A band-filling lower bound for the Kondo lattice model on the trellis lattice at n = 1

Spin-½ electrons move on an infinite two-dimensional lattice with sites A and B in each cell. Each site i also has a localized spin ½, labelled i′. Each cell's bonds, with the far end's cell offset in brackets, are of three types:
  α (legs): A–A(1,0), B–B(1,0), with t = 1
  β (rungs): A–B, with t = 1
  γ (between ladders): B–A(0,1), B–A(1,1), with t = 0.25
Each site has five bonds.

  H = −Σ_bonds t T_ij + Σ_sites J_K S_i·S_i′,

with T_ij = Σ_σ (c†_iσ c_jσ + h.c.), n_i = n_i↑ + n_i↓ and S_i the spin at i. Here J_K = 1.5. There is n = 1 electron per site, and e is the ground-state energy per site. How well does Pauli's principle for composite fermions bound e?

Bounds are rounded outwards (lower ones down, upper ones up). Gaps and percentages come from the printed numbers.

All sites are equivalent, so a ground state averaged over lattice symmetries and spin rotations has ⟨n_iσ⟩ = 1/2. Let F_i = (S_i′·σ)c_i, with σ the Pauli matrices, and y = S_i·S_i′. Summed over spin, c†F = 2y and F†F = (3/4)n_i − 2y. The mean anticommutators are 1 for c and 3/4 − 2⟨y⟩ for F, with no cross term, and ⟨y⟩ ≥ −3/4 makes the latter at most 9/4. For any μ and λ, H − (μ − 3λ/4)N is a quadratic form in (c, F), and each level ε of the hopping matrix gives it the block [[ε − μ, 0.375 + λ/2], [0.375 + λ/2, λ]]. Since 0 ≤ A†A ≤ {A, A†} for any sum A of these operators, the matching block of occupations lies between 0 and diag(1, 9/4). Its least energy f is the sum of the negative eigenvalues of that diagonal matrix times the form's block. They solve E² − τE + D = 0, with τ the product's trace and D its determinant. With both spins,
  e ≥ μ − 0.75λ + 2 avg f(ε),
where avg is the mean over the levels.

At wave vector k the levels solve ε² + (4 cos k₁)ε + 0.875 − 0.125 cos k₁ − 0.5 cos k₂ + 2 cos 2k₁ − 0.5 cos(k₁ + k₂) = 0. Let w sum the products of t over the walks of j steps from A to each site. By j:
    1: 1 on A(−1,0), B, A(1,0); 0.25 on B(−1,−1), B(0,−1). Σw² = 3.125.
    2: 3.125 on A; 2 on B(−1,0), B(1,0); 1 on A(−2,0), A(2,0); 0.5 on B(−2,−1), B(−1,−1), B(0,−1), B(1,−1); 0.25 on A(−1,−1), A(0,−1), A(0,1), A(1,1); 0.0625 on A(−1,0), A(1,0). Σw² = 2691/128.
The moment M_j = avg ε^j is (−1)^j w at the start, and M_2j = Σw². These and longer walks give M_1 = 0, M_2 = 3.125, M_3 = −0.375, M_4 = 2691/128, M_5 = −6.40625, M_6 ≈ 169.41, M_7 ≈ −91.926 and M_8 ≈ 1479.1. Numbers marked ≈ are rounded from exact fractions, which the later steps use.

A site's |t| add up to 3.5, so x = ε/3.5 lies in [−1, 1], and any polynomial p(x) ≤ f there gives a bound. It suffices that p ≤ 0, p ≤ τ and p² − τp + D ≥ 0, which exact root isolation confirms. The mean of x^j is M_j/3.5^j, shown rounded where it is long.
  μ = −0.2, λ = 0.1: τ = ε + 0.425, D = 0.225ε − 2313/6400, p = −1.529x² + 1.75x − 0.501, and −0.275 + 2(−0.501 − 1.529 × 25/98) gives e ≥ −2.0572.
  μ = −0.2, λ = 0.1: τ = ε + 0.425, D = 0.225ε − 2313/6400, p = 0.673x⁴ − 0.078x³ − 1.934x² + 1.784x − 0.446, and −0.275 + 2(−0.446 − 1.934 × 25/98 − 0.078 × (−3/343) + 0.673 × 0.14010) gives e ≥ −1.9638.
  μ = −0.1, λ = 0.1: τ = ε + 0.325, D = 0.225ε − 2457/6400, p = −0.564x⁶ + 0.203x⁵ + 1.377x⁴ − 0.35x³ − 2.104x² + 1.912x − 0.487, and −0.175 + 2(−0.487 − 2.104 × 25/98 − 0.35 × (−3/343) + 1.377 × 0.14010 + 0.203 × (−0.012197) − 0.564 × 0.092158) gives e ≥ −1.9395.
For the last, with each entry rounded from its exact value:
ε | τ | D | roots | f | p
−3.5 | −3.175 | −1.171 | −3.509, 0.334 | −3.509 | −3.543
−2.625 | −2.300 | −0.975 | −2.666, 0.366 | −2.666 | −2.670
−1.75 | −1.425 | −0.778 | −1.846, 0.421 | −1.846 | −1.854
−0.875 | −0.550 | −0.581 | −1.085, 0.535 | −1.085 | −1.086
0 | 0.325 | −0.384 | −0.478, 0.803 | −0.478 | −0.487
0.875 | 1.200 | −0.187 | −0.140, 1.340 | −0.140 | −0.141
1.75 | 2.075 | 0.010 | 0.005, 2.070 | 0 | −0.017
2.625 | 2.950 | 0.207 | 0.072, 2.878 | 0 | −0.001
3.5 | 3.825 | 0.404 | 0.109, 3.716 | 0 | −0.013

Upper bounds come from trial states. Uncorrelated sites, filled at random so as to minimize just the on-site terms, have energy −1.125. A Fermi sea among frozen local spins (hardly any net spin) gives e ≤ −1.5355. Separate strips holding 3/5 of the bonds, in matrix-product states of bond dimension 120, give e ≤ −1.7408. A gap is the distance from a lower bound to −1.7408, relative to the energy −1.125 + 1.7408 = 0.6158 gained over the uncorrelated sites.

Higher degrees use longer walks:
highest degree allowed | μ | λ | lower bound | gap | seconds
2 | −0.2 | 0.1 | −2.0572 | 51% | 0.2
4 | −0.2 | 0.1 | −1.9638 | 36% | 0.1
6 | −0.1 | 0.1 | −1.9395 | 32% | 0.2
8 | −0.1 | 0.06 | −1.9276 | 30% | 0.2
12 | −0.09 | 0.07 | −1.9248 | 30% | 0.2
16 | −0.09 | 0.07 | −1.9243 | 30% | 0.4
24 | −0.09 | 0.06 | −1.9241 | 30% | 0.7

Bounding the two parts of H separately gives −1.4672 for the free band (at degree 24) and −1.125 for the on-site term, or −2.5922 together, a gap of 138%. The table's last row closes 78% of that. With λ = 0, which leaves out the identity for F†F, degree 24 gives −1.9512 in place of −1.9241.

Anderson's bound instead spreads one cell of H − μN over equivalent terms of an operator h on the sites A00 B00 B10 A11, numbered from 1, and takes its lowest level over all particle numbers. Sites are named by position, so B10 is site B of cell (1,0). The best weights, at μ = 0.16, round to
  h = −2 T_23 − T_12 − 0.45 T_24 − 0.05 T_34 + 0.01 S_1·S_1′ + 2.89 S_2·S_2′ + 0.1 S_3·S_3′ + 0.05 n_1 − 0.16 n_2 − 0.2 n_3 − 0.01 n_4.
With 0, 1, 2, … electrons the lowest levels are about 0.00, −3.77, −5.145, −5.152, −5.151, −5.151, −5.139, −4.09, −0.64. The proved minimum gives e ≥ [−5.1521 + 0.16 × 2]/2 ≥ −2.4161. A separate certificate, not shown, has less rounded coefficients, and its own minimum over all particle numbers gives −2.4154.
Below, J_K varies, and new upper bounds are from mean-field states or uncorrelated sites.
J_K | separate parts | degree 24 | cluster | upper bound
0.375 | −1.7485 | −1.5079 | −2.2907 | −1.4629
0.75 | −2.0297 | −1.6125 | −2.3127 | −1.4781
1.5 | −2.5922 | −1.9241 | −2.4154 | −1.7408
3 | −3.7172 | −2.7565 | −2.9366 | −2.2500
6 | −5.9672 | −4.7645 | −4.8089 | −4.5000
The cluster never beats the degree-24 bound here.

Result: −1.9241 ≤ e ≤ −1.7408, a gap of 30%. The lower bound comes from band filling at degree 24, by a separate certificate that is not shown. The best mean-field energy found, −1.5355, is too high by 0.2053 to 0.3886.